15 bosons on Haldane's sphere at 2l = 8 with Coulomb repulsion

N = 15 bosons share the 9 orbitals of one Landau level on a sphere, a finite shell with l = 4. That is the value 2l = (2/3) N − 2 of the Read–Rezayi ν = 3/2 state. With n_m the number of pairs of angular momentum 2l − m (m even), and Haldane's pseudopotentials V_m as coefficients,
H = 0.9872 n₀ + 0.3937 n₂ + 0.308 n₄ + 0.2757 n₆ + 0.2647 n₈.
These are the rounded values for 1/r (in units of e²/εℓ) in the n = 0 Landau level, with r the chord in magnetic lengths ℓ and radius √4. There is no neutralizing background. Bound the ground-state energy E.

Bounds are rounded outwards (lower ones down, upper ones up), and the certificate's constant down. Gaps come from the printed numbers.

The 5 numbers n_m ≥ 0 sum to 105. Spread evenly over the pair states they give 61.40, the mean energy of all 490,314 states. The occupations 300090003 of the L_z orbitals give E ≤ 51.96. An unrestricted condensate (80 ms) gives E ≤ 53.56. The best vector in 12,346 occupation states (0.5 s) gives E ≤ 48.96. Gaps to the best upper bound are given as shares of the 12.44 gained below that mean.

Minimizing ⟨H⟩ over mean n_m, under conditions that every state obeys, bounds E from below. The rank-k density multipole has the square G_k = 15 + 2 Σ R_k(m) n_m ≥ 0, where the 6j symbol in R_k(m) = 9(−1)^m{4 4 8−m; 4 4 k} makes it a polynomial in x = (8 − m)(9 − m)/40 − 1: R₁ = x, R₂ = (120 x² + 3 x − 40)/77.
With G₁ alone, the minimum 39.35 has n₂ = 900/11 and n₄ = 255/11, where R₁ ≈ 0.050, −0.500 and G₁ = 0. Dually, with rounded multipliers, every V_m ≥ 0.3859 + 0.1558 R₁, and Σ R_k n_m ≥ −7.5, so E ≥ 105·0.3859 − 7.5·0.1558 ≥ 39.35.
With G₁ and G₂ alone, the minimum 46.45 has n₀ = 40/3, n₂ = 70 and n₈ = 65/3, where R₂ ≈ 0.509, −0.514, 1.000 and G₁ = G₂ = 0. Dually, again with rounded multipliers, every V_m ≥ 0.4927 + 0.4664 R₁ + 0.2383 R₂, so E ≥ 105·0.4927 − 7.5·0.7047 ≥ 46.44.
With G₁, …, G₃ alone, the minimum 47.97 has n₀ = 220/13, n₂ = 635/11, n₄ ≈ 5.35 and n₆ = 25, where R₃ ≈ 0.255, −0.155, 0.474, −0.217 and G₁ = G₂ = G₃ = 0.
Each row gives the bound, and the multipole that its minimum violates most, both from unrounded n_m.
conditions | E ≥ | gap | worst multipole | time
G_k, k ≤ 1 | 39.35 | 77% | G₂ = −76 | <1 ms
G_k, k ≤ 2 | 46.45 | 20% | G₃ = −43 | <1 ms
G_k, k ≤ 3 | 47.97 | 8.0% | all ≥ 0 | <1 ms
Onsager's choice, subtracting the potential's own multipole expansion, gives 46.13 (gap 23%).

A rounded certificate for the full linear program subtracts
0.208 G₁ + 0.12 G₂ + 0.044 G₃
from H, leaving the constant −5.58000 and pair energies ≥ 0.50977. So E ≥ 105·0.50977 − 5.58000 ≥ 47.94. The best trial state's excess of 1.02 over that sits, by unrounded values, in G₃ (59%), G₂ (34%) and n₈ (5%), with the other 2% in smaller terms. The unrounded certificate, which isn't printed, proves the stronger 47.97.

In all, 47.97 ≤ E ≤ 48.96, with the lower bound from the unrounded certificate.

The mean n_m at each optimum, and the structure factor from all the unrounded n_m (uncertified):
m | x | spread evenly | linear program | best trial
0 | 0.80 | 39.67 | 16.92 | 19.19
2 | 0.05 | 30.33 | 57.73 | 49.41
4 | −0.50 | 21.00 | 5.35 | 17.16
6 | −0.85 | 11.67 | 25.00 | 16.71
8 | −1.00 | 2.33 | 0 | 2.54
G_k/15 for k = 1, …, 8, linear program: 0, 0, 0, 3.33, 5.54, 1.17, 2.54, 2.81.
Best trial: 0.00, 0.19, 0.90, 3.09, 3.81, 2.42, 2.48, 2.73.

Adding ⟨H⟩ ≤ 48.96 and extremizing each quantity proves that every ground state has 16.92 ≤ ⟨n₀⟩ ≤ 19.41, 45.40 ≤ ⟨n₂⟩ ≤ 58.29, 16.26 ≤ ⟨G₅⟩ ≤ 83.38 and G₁ ≤ 4.75. As L(L + 1) = 20 G₁, its angular momentum is L ≤ 9, out of a possible 60.